Twelve pairs in 24 levels of a triaxial oscillator, with repulsive pairing

A grain has 24 twofold levels at ε₁, …, ε₂₄ = 0, 0.7, 2.1, 6.3, 7, 7.7, 8.4, 9.1, 10.5, 13.2, 13.9, 14.6, 14.6, 15.3, 16, 16.7, 17.4, 18.8, 20.2, 20.9, 21.6, 21.6, 22.3, 23. With b_i† creating a pair in level i and n_i = b_i†b_i = 0 or 1, H = Σ 2ε_i n_i − Σ G_ij b_i†b_j, where G_ij = −1 for all i and j. Bound the lowest energy E of 24 electrons that are all paired (2,704,156 states).

After allowing for any numerical error, bounds are rounded outwards (lower ones down, upper ones up). Gaps come from the printed numbers.

The best single filling of twelve levels gives E ≤ 187 + 12 = 199. ⟨H⟩ is linear in the positive matrix P_ij = ⟨b_i†b_j⟩ of trace 12, and a single pair's energies are ≥ 0.33, 1.94, 4.84, 12.90, …, so E ≥ 12·0.33 = 3.96. Yang's cap of 12·13/24 = 13/2 on P's eigenvalues gives E ≥ (13/2)·0.33 + (11/2)·1.94 ≥ 12.81.

Projected BCS gives E ≤ 195.318, a gain of 3.682 on the single filling, and gaps are shares of that. Minimizing ⟨H⟩ under more and more conditions that every state obeys (⪰ 0 marks a Gram matrix) gives lower bounds:
(1) P ⪰ 0, ⟨n_i⟩ ≤ 1 and Σ⟨n_i⟩ = 12 (300 moments, 90 ms): E ≥ 186.999, gap 226%. This optimum has |P(10,11)| = 0.12, above √((1 − ⟨n₁₀⟩)(1 − ⟨n₁₁⟩)) = √((1 − 1.00)(1 − 1.00)), which (2) forbids.
(2) Holes, ⟨b_i b_j†⟩ ⪰ 0 (300 moments, 0.1 s): E ≥ 194.787, gap 14%.
(3) Positive density matrices for all 276 sets of two levels (576 moments, 0.9 s): E ≥ 194.787, no gain to these digits.
(4) ⟨n_i n_j⟩ ⪰ 0 and Σ_j ⟨n_i n_j⟩ = 12⟨n_i⟩ (576 moments, 0.9 s): E ≥ 194.787, no gain to these digits.
(5) The 48 matrices ⟨m b_i†b_j + (1 − m) b_j b_i†⟩ ⪰ 0, with m = n_k or 1 − n_k and i, j ≠ k (576 moments, 2 s): E ≥ 194.787, no gain to these digits.
At (5), dropping (2) gives 194.672, (3) gives 194.787 and (4) gives 194.787.

Some of the moments at some of these optima (uncertified), beside the trial states':
optimum | (1) | (2) | (4) | projected BCS
⟨n₁⟩ | 1.00 | 1.00 | 1.00 | 1.00
⟨n₉⟩ | 1.00 | 0.99 | 0.99 | 0.99
⟨n₁₀⟩ | 1.00 | 0.97 | 0.97 | 0.98
⟨n₁₁⟩ | 1.00 | 0.96 | 0.96 | 0.98
⟨n₁₂⟩ | 0.50 | 0.50 | 0.50 | 0.02
⟨n₁₃⟩ | 0.50 | 0.50 | 0.50 | 0.98
⟨n₁₄⟩ | 0.00 | 0.03 | 0.03 | 0.02
⟨n₁₅⟩ | 0.00 | 0.02 | 0.02 | 0.01
⟨n₁₆⟩ | 0.00 | 0.02 | 0.02 | 0.01
⟨n₂₄⟩ | 0.00 | 0.005 | 0.005 | 0.005
P(12,1) | −0.05 | 0.00 | 0.00 | −0.02
P(12,11) | −0.04 | −0.0002 | −0.0002 | −0.06
P(12,13) | −0.02 | −0.50 | −0.50 | −0.06
P(12,14) | 0.00 | 0.00 | 0.00 | 0.02
P(12,24) | 0.00 | 0.00 | 0.00 | 0.01
P's top eigenvalue | 1.13 | 1.19 | 1.19 | 1.20

So E is 194.787 to 195.318, with the lower bound from step (2), whose own certificate isn't printed. Other sectors are bounded by separate runs of step (5) and of the trial states. With levels 12 and 13 blocked by single electrons (energy 14.6 + 14.6) and eleven pairs in the rest, the total is 194.788 to 194.989. Breaking that pair changes the energy by −0.530 to 0.202, against 0 without interaction. With levels 11 and 13 blocked by single electrons (energy 13.9 + 14.6) and eleven pairs in the rest, the total is 195.421 to 195.660. Breaking that pair changes the energy by 0.103 to 0.873, against 0.7 without interaction.